Bounds on ground-state correlations in the t–J model on the triangular lattice at n = 1/2

Spin-½ electrons move on an infinite two-dimensional lattice, and the operators c are projected so that no site is doubly occupied. The bond vectors, in the lattice basis, are (1,0), (0,1), (1,1). Each site has six bonds.

  H = Σ_bonds [−t T_ij + J(S_i·S_j − (1/4) n_i n_j)],

with T_ij = Σ_σ (c†_iσ c_jσ + h.c.), n_i = n_i↑ + n_i↓ and S_i the spin at i. Here t = −1 and J = 1. There are n = 1/2 electrons per site, and e is the ground-state energy per site. What can be proved about ⟨S(00)·S(01)⟩ and ⟨n(00) n(01)⟩ and about other local means, in any ground state averaged over the translations and point symmetries of H? Sites are named by position, so 10 is the site at (1,0).

Bounds and proved ranges are rounded outwards (lower ends down, upper ends up), and a tiny safety margin can shift even round values. Percentages and ratios come from the printed numbers.

Averaging also over spin rotations changes none of the means bounded here. The state's expectation values (moments) have the given density, and obey four more kinds of constraint. Minimizing and maximizing a mean over all symmetric moments that do so is a semidefinite program, whose dual certifies the range.

Positivity: ⟨O†O⟩ ≥ 0 for every O on one bond, and for all linear combinations of the following. Operators are taken from windows: those of radius 0 to 3, counted in bonds, around the sites 00 01 hold 2, 10, 24 and 44 sites. The largest supplies c_i. That of radius 1 supplies S_i; n_i; c†_i c_j; c_i c_j; ñ_i c_j; S_i c_j; S_i S_j; ñ_i c_l. Here a pair i, j is a bond; l is two bonds from i; ñ_i = n_i − 2/3. Adjoints and all spin components are included. Positivity is also imposed for all O on the sites 00 01 02 11 12. These involve 824 moments and give e ≥ −1.327.

Energy: a ground state lies below every trial state. Uncorrelated sites, filled at random, have energy −0.1875. A Fermi sea with one fixed spin direction on each site (a net spin of 0.25 per site) gives e ≤ −0.988. Separate strips holding 5/6 of the bonds, in matrix-product states of bond dimension 120, give e ≤ −1.059. So the moments' energy is held below −1.059.

Stationarity: ⟨[H, O]⟩ = 0 for every number-conserving O. A search among O of low degree gave four independent equations with no new moments.

Stability: the state is a ground state of H − μN for some chemical potential μ, so ⟨O†[H − μN, O]⟩ ≥ 0. This is imposed for linear combinations of one-site operators from the window of radius 1. Since μ is unknown, they have to conserve N. For Hermitian O it is the sum rule ⟨[O, [H, O]]⟩ ≥ 0:
  O = n(00) gives −6⟨T(00,01)⟩ ≥ 0;
  O = Sᶻ(00) gives −1.5⟨T(00,01)⟩ − 4⟨S(00)·S(01)⟩ ≥ 0.

The table has the proved ranges as constraints are added, and then as some are weakened again.
constraints | ⟨S(00)·S(01)⟩ | ⟨n(00) n(01)⟩ | seconds
single bonds and energy | −0.376 to 0.081 | 0.000 to 0.501 | <0.1
positivity and energy | −0.102 to 0.062 | 0.166 to 0.368 | 15
+ stationarity | −0.102 to 0.062 | 0.166 to 0.368 | 15
+ stability | −0.102 to 0.062 | 0.166 to 0.368 | 15
all four, with the mean-field ceiling −0.988 | −0.104 to 0.069 | 0.166 to 0.397 | 14
no energy ceiling | −0.109 to 0.089 | 0.166 to 0.501 | 13
no energy ceiling and no stability | −0.109 to 0.126 | 0.166 to 0.501 | 12
For ⟨S(00)·S(01)⟩, stationarity leaves the range as it is. With no ceiling it is 1.2 times as wide, and there stability cuts 16% of the range. For ⟨n(00) n(01)⟩, stationarity leaves the range as it is. With no ceiling it is 1.7 times as wide.

With all constraints, the proved ranges are these, beside uncertified values.
mean | bonds apart | proved range | best trial state | mean field
⟨T(00,01)⟩ | 1 | −0.367 to −0.168 | −0.260 | −0.329
⟨T(01,10)⟩ | 2 | −0.218 to 0.425 | 0.104 | 0.118
⟨T(00,20)⟩ | 2 | −0.316 to 0.418 | 0.055 | 0.124
⟨S(00)·S(01)⟩ | 1 | −0.102 to 0.062 | −0.038 | 0.056
⟨S(00)·S(20)⟩ | 2 | −0.167 to 0.105 | 0.011 | 0.062
⟨S(01)·S(10)⟩ | 2 | −0.161 to 0.103 | −0.017 | 0.062
⟨n(00) n(01)⟩ | 1 | 0.166 to 0.368 | 0.221 | 0.223
⟨n(01) n(10)⟩ | 2 | 0.153 to 0.417 | 0.244 | 0.246
⟨n(00) n(20)⟩ | 2 | 0.143 to 0.423 | 0.246 | 0.246

The sign of the spin correlation is left open for ⟨S(00)·S(01)⟩, ⟨S(00)·S(20)⟩ and ⟨S(01)·S(10)⟩. The ranges exclude none of the mean-field values. The energy itself is known to 31% of the 0.872 gained over the uncorrelated sites: −1.327 ≤ e ≤ −1.059.